A waveguide of width 5 with one bulge

x | 0 | 4 | 10 | 13 | 19 | 21 | 25
ceiling | 5 | 3 | 4 | 5 | 8 | 10 | 5
floor | 0 | 0 | 0 | 0 | 0 | 0 | 0

Two hard walls run straight between these heights, and level beyond them. Bound the eigenvalues λₙ of −∇² below the continuum.

Bounds are rounded outwards (lower ones down, upper ones up), and all levels with the potential V are rounded down. Gaps and percentages come from the printed numbers, and those over 300% keep two significant digits.

The continuum's edge is π²/25 = 0.3947842. A cross-section of width w costs at least V = π²/w², so the lowest level of −f″ + Vf is a lower bound. Trial states f(x) times the local transverse ground state instead see W = V + (π²(a² + ab + b²)/3 + (a − b)²/4)/w², where a and b are the floor's and ceiling's slopes. So every level of −f″ + Wf is an upper bound (Born–Huang).

x | w | a, b | Ww²
0 to 4 | 5 to 3 | 0, −1/2 | 13π²/12 + 1/16 = 10.75
4 to 10 | 3 to 4 | 0, 1/6 | 109π²/108 + 1/144 = 9.968
10 to 13 | 4 to 5 | 0, 1/3 | 28π²/27 + 1/36 = 10.26
13 to 19 | 5 to 8 | 0, 1/2 | 13π²/12 + 1/16 = 10.75
19 to 21 | 8 to 10 | 0, 1 | 4π²/3 + 1/4 = 13.41
21 to 25 | 10 to 5 | 0, −5/4 | 73π²/48 + 25/64 = 15.40

At the energy edge − κ², the solution that decays on the left starts with f′/f = κ. By Sturm, a level lies lower exactly if f has a node or ends with f′/f < −κ. In unit steps, integrate with each step's least V at κ = 0.46, and with its largest W at κ = 0.34. The integration carries unrounded values.

to x | w there | least V | f′/f | largest W | f′/f
1 | 9/2 | 0.395 | 0.460 | 0.531 | 0.436
2 | 4 | 0.487 | 0.519 | 0.672 | 0.566
3 | 7/2 | 0.617 | 0.618 | 0.878 | 0.724
4 | 3 | 0.806 | 0.750 | 1.195 | 0.919
5 | 19/6 | 0.984 | 0.869 | 1.108 | 0.912
6 | 10/3 | 0.888 | 0.845 | 0.994 | 0.857
7 | 7/2 | 0.806 | 0.800 | 0.897 | 0.800
8 | 11/3 | 0.734 | 0.755 | 0.814 | 0.747
9 | 23/6 | 0.672 | 0.712 | 0.741 | 0.696
10 | 4 | 0.617 | 0.673 | 0.678 | 0.649
11 | 13/3 | 0.526 | 0.611 | 0.641 | 0.616
12 | 14/3 | 0.453 | 0.550 | 0.547 | 0.550
13 | 5 | 0.395 | 0.494 | 0.471 | 0.482
14 | 11/2 | 0.326 | 0.428 | 0.430 | 0.429
15 | 6 | 0.274 | 0.365 | 0.356 | 0.355
16 | 13/2 | 0.234 | 0.305 | 0.299 | 0.277
17 | 7 | 0.201 | 0.248 | 0.255 | 0.197
18 | 15/2 | 0.175 | 0.192 | 0.219 | 0.113
19 | 8 | 0.154 | 0.137 | 0.191 | 0.020
20 | 9 | 0.122 | 0.065 | 0.210 | −0.050
21 | 10 | 0.099 | −0.021 | 0.166 | −0.177
22 | 35/4 | 0.099 | −0.110 | 0.201 | −0.315
23 | 15/2 | 0.129 | −0.186 | 0.274 | −0.468
24 | 25/4 | 0.175 | −0.238 | 0.394 | −0.651
25 | 5 | 0.253 | −0.222 | 0.616 | −0.839

The first ends above −0.46 with no node, so no level is below 0.1831. The second ends below −0.34, so λ₁ ≤ 0.2792. These and finer steps give these levels, where with V only the first is a bound:

step | levels with V | with W
1 | 0.1904, 0.3439 | 0.2769
1/4 | 0.2019, 0.3593 | 0.2579
1/32 | 0.2057, 0.3641 | 0.2530

Cutting off a lead 1.5 widths down with a Robin wall of coefficient κ leaves a tail that costs at least its threshold minus κ². So λₙ is at least the smaller of that and the cut region's n-th level, which finite elements bound by Lehmann–Goerisch. The same functions, with tails that decay at the rate κ, give upper bounds. Binding is the edge minus the upper bound.

n | κ | lower | upper | binding/edge | gap/binding
1 | 0.4049 | 0.230800 | 0.230802 | 41.5% | 0.0012%
2 | 0.07895 | 0.388544 | 0.388548 | 1.58% | 0.064%

Neumann cuts at x = 0 and 25 leave level 3 at or above 0.5313, so exactly two levels lie below the edge. Of the binding energies of the first two, in steps of 1/32, V gives 115% and 490%, and W gives 86% and nothing.